The order of the levels of the isochrone potential

In the continuum in three dimensions, H = −½∇² + V(r) (ħ = 1, unit mass), with V(r) = −100/(1 + √(1 + r²)). A level's label starts with its number of radial nodes plus one. In what order do the lowest levels come, and how short a proof does each step have?

Bounds are rounded outwards (lower ones down, upper ones up), and each staircase's heights away from the curve that it bounds, sometimes with an extra margin. Gaps between levels come from the printed numbers.

At a fixed energy ε, w = √r times the radial function obeys w″ = Qw in the variable ln r, with Q = (ℓ + ½)² + 2r²(V − ε). By Sturm's theorem its zeros count the sector's levels below ε, and raising Q can only remove zeros. So a staircase above Q can prove that one level is below ε, and a staircase below Q that the next is above. The table lists consecutive levels from a validated integration, with the running number of states, not counting spin. It then gives the gap to the next level, between the middles of their intervals and relative to the lower one's binding energy, a separating ε, and the fewest steps found for the two staircases, with at most 60 each and round radii.

level | E between | states | gap | ε | steps
1s | −43.32 and −43.31 | 1 | 9.1% | −41 | 6 + 4
1p | −39.37 and −39.36 | 4 | 7.9% | −38 | 9 + 9
2s | −36.239 and −36.238 | 5 | 1.3% | – | none found
1d | −35.777 and −35.776 | 10 | 7.2% | −35 | 12 + 7
2p | −33.199 and −33.198 | 13 | 2.0% | −32.7 | 35 + 36
1f | −32.533 and −32.532 | 20 | 5.4% | −32 | 15 + 19
3s | −30.770 and −30.769 | 21 | 1.2% | – | none found
2d | −30.409 and −30.408 | 26 | 2.6% | −30 | 37 + 11
1g | −29.604 and −29.603 | 35 | – | – | –

Three of these pairs of staircases are written out below. On a step of height ±k², let a be k times its length in ln r. Then y = w′/w becomes k(y + k tanh a)/(k + y tanh a) for +k², and k(y − k tan a)/(k + y tan a) for −k². A finite first step starts w at y = k, and the last step adds a zero if it's entered with y < −k. A wall is an infinitely high step, which starts w at zero or ends the count. Each row gives the radius where a step ends, its height (proved in interval arithmetic), a, the new y and the zeros so far. The proof itself uses unrounded a and y.

For 1p < −38, Q = 2.25 + 76r² − 200r²/(1 + √(1 + r²)), and a staircase above Q must give at least one zero:
r | height | a | y | zeros
0.31 | 2.26 | – | 1.503 | 0
0.44 | 0.17 | 0.1444 | 1.026 | 0
0.56 | −1.54 | 0.2993 | 0.5124 | 0
0.69 | −3.14 | 0.3699 | −0.1571 | 0
1 | −4.55 | 0.7915 | −2.503 | 0
1.15 | −2.03 | 0.1991 | −4.323 | 0
1.35 | 4.76 | 0.3498 | −10.75 | 0
1.85 | 41.77 | 2.036 | 7.411 | 1
∞ | wall | – | – | 1

For 2s > −38, Q = 0.25 + 76r² − 200r²/(1 + √(1 + r²)), and a staircase below Q must give at most one zero:
r | height | a | y | zeros
0.067 | 0.14 | – | 0.3742 | 0
0.135 | −0.18 | 0.2972 | 0.1923 | 0
0.195 | −0.63 | 0.2919 | −0.04307 | 0
0.265 | −1.32 | 0.3524 | −0.4721 | 0
0.34 | −2.21 | 0.3705 | −1.197 | 0
0.45 | −3.68 | 0.5377 | −3.729 | 0
1.25 | −7.33 | 2.766 | −1.725 | 1
1.55 | −1.16 | 0.2317 | −3.180 | 1
∞ | 13.92 | – | k ≈ 3.731 | 1

For 1d < −35, Q = 6.25 + 70r² − 200r²/(1 + √(1 + r²)), and a staircase above Q must give at least one zero:
r | height | a | y | zeros
0.38 | 6.26 | – | 2.502 | 0
0.51 | 2.41 | 0.4568 | 1.874 | 0
0.6 | −0.05 | 0.03634 | 1.430 | 0
0.69 | −1.78 | 0.1865 | 0.9803 | 0
0.78 | −3.41 | 0.2264 | 0.4945 | 0
0.88 | −4.8 | 0.2643 | −0.09272 | 0
1.15 | −5.95 | 0.6527 | −2.016 | 0
1.3 | −3.47 | 0.2284 | −3.272 | 0
1.45 | 1.15 | 0.1171 | −4.885 | 0
1.7 | 14.09 | 0.5971 | −9.472 | 0
2.3 | 74.96 | 2.617 | 10.99 | 1
∞ | wall | – | – | 1

For 2p > −35, Q = 2.25 + 70r² − 200r²/(1 + √(1 + r²)), and a staircase below Q must give at most one zero:
r | height | a | y | zeros
0.24 | 0.6 | – | 0.7746 | 0
0.35 | −1.1 | 0.3957 | 0.2571 | 0
0.46 | −3.1 | 0.4812 | −0.6152 | 0
0.6 | −5.8 | 0.6399 | −2.973 | 0
1.45 | −10.7 | 2.886 | −1.714 | 1
1.75 | −2.9 | 0.3202 | −3.419 | 1
∞ | 13.5 | – | k ≈ 3.674 | 1

For 1f < −32, Q = 12.25 + 64r² − 200r²/(1 + √(1 + r²)), and a staircase above Q must give at least one zero:
r | height | a | y | zeros
0.48 | 12.26 | – | 3.501 | 0
0.61 | 5.15 | 0.5439 | 2.621 | 0
0.71 | 1.8 | 0.2037 | 2.076 | 0
0.8 | −0.77 | 0.1047 | 1.589 | 0
0.88 | −2.91 | 0.1626 | 1.135 | 0
0.96 | −4.6 | 0.1866 | 0.6640 | 0
1.05 | −6.01 | 0.2197 | 0.1100 | 0
1.35 | −7.11 | 0.6701 | −1.940 | 0
1.45 | −5.46 | 0.1670 | −2.713 | 0
1.55 | −2.9 | 0.1136 | −3.553 | 0
1.7 | 2.75 | 0.1532 | −4.895 | 0
1.85 | 10.7 | 0.2766 | −6.729 | 0
2.1 | 29.31 | 0.6862 | −13.49 | 0
2.7 | 102.97 | 2.550 | 11.06 | 1
∞ | wall | – | – | 1

For 3s > −32, Q = 0.25 + 64r² − 200r²/(1 + √(1 + r²)), and a staircase below Q must give at most two zeros:
r | height | a | y | zeros
0.036 | 0.2 | – | 0.4472 | 0
0.064 | 0.1 | 0.1819 | 0.4018 | 0
0.096 | −0.1 | 0.1282 | 0.3102 | 0
0.135 | −0.4 | 0.2156 | 0.1551 | 0
0.17 | −0.8 | 0.2062 | −0.03089 | 0
0.215 | −1.4 | 0.2779 | −0.3712 | 0
0.255 | −2 | 0.2413 | −0.7689 | 0
0.3 | −2.8 | 0.2719 | −1.417 | 0
0.34 | −3.6 | 0.2375 | −2.290 | 0
0.42 | −5.4 | 0.4910 | −7.469 | 0
0.68 | −12.1 | 1.676 | 1.194 | 1
0.79 | −14.7 | 0.5749 | −1.074 | 1
0.9 | −17 | 0.5375 | −4.180 | 1
1.5 | −20.1 | 2.290 | 0.4543 | 2
1.65 | −16.4 | 0.3860 | −1.139 | 2
1.8 | −11.4 | 0.2938 | −2.407 | 2
2 | −4.3 | 0.2185 | −3.862 | 2
2.25 | 9 | 0.3533 | −5.050 | 2
∞ | 31.8 | – | k ≈ 5.639 | 2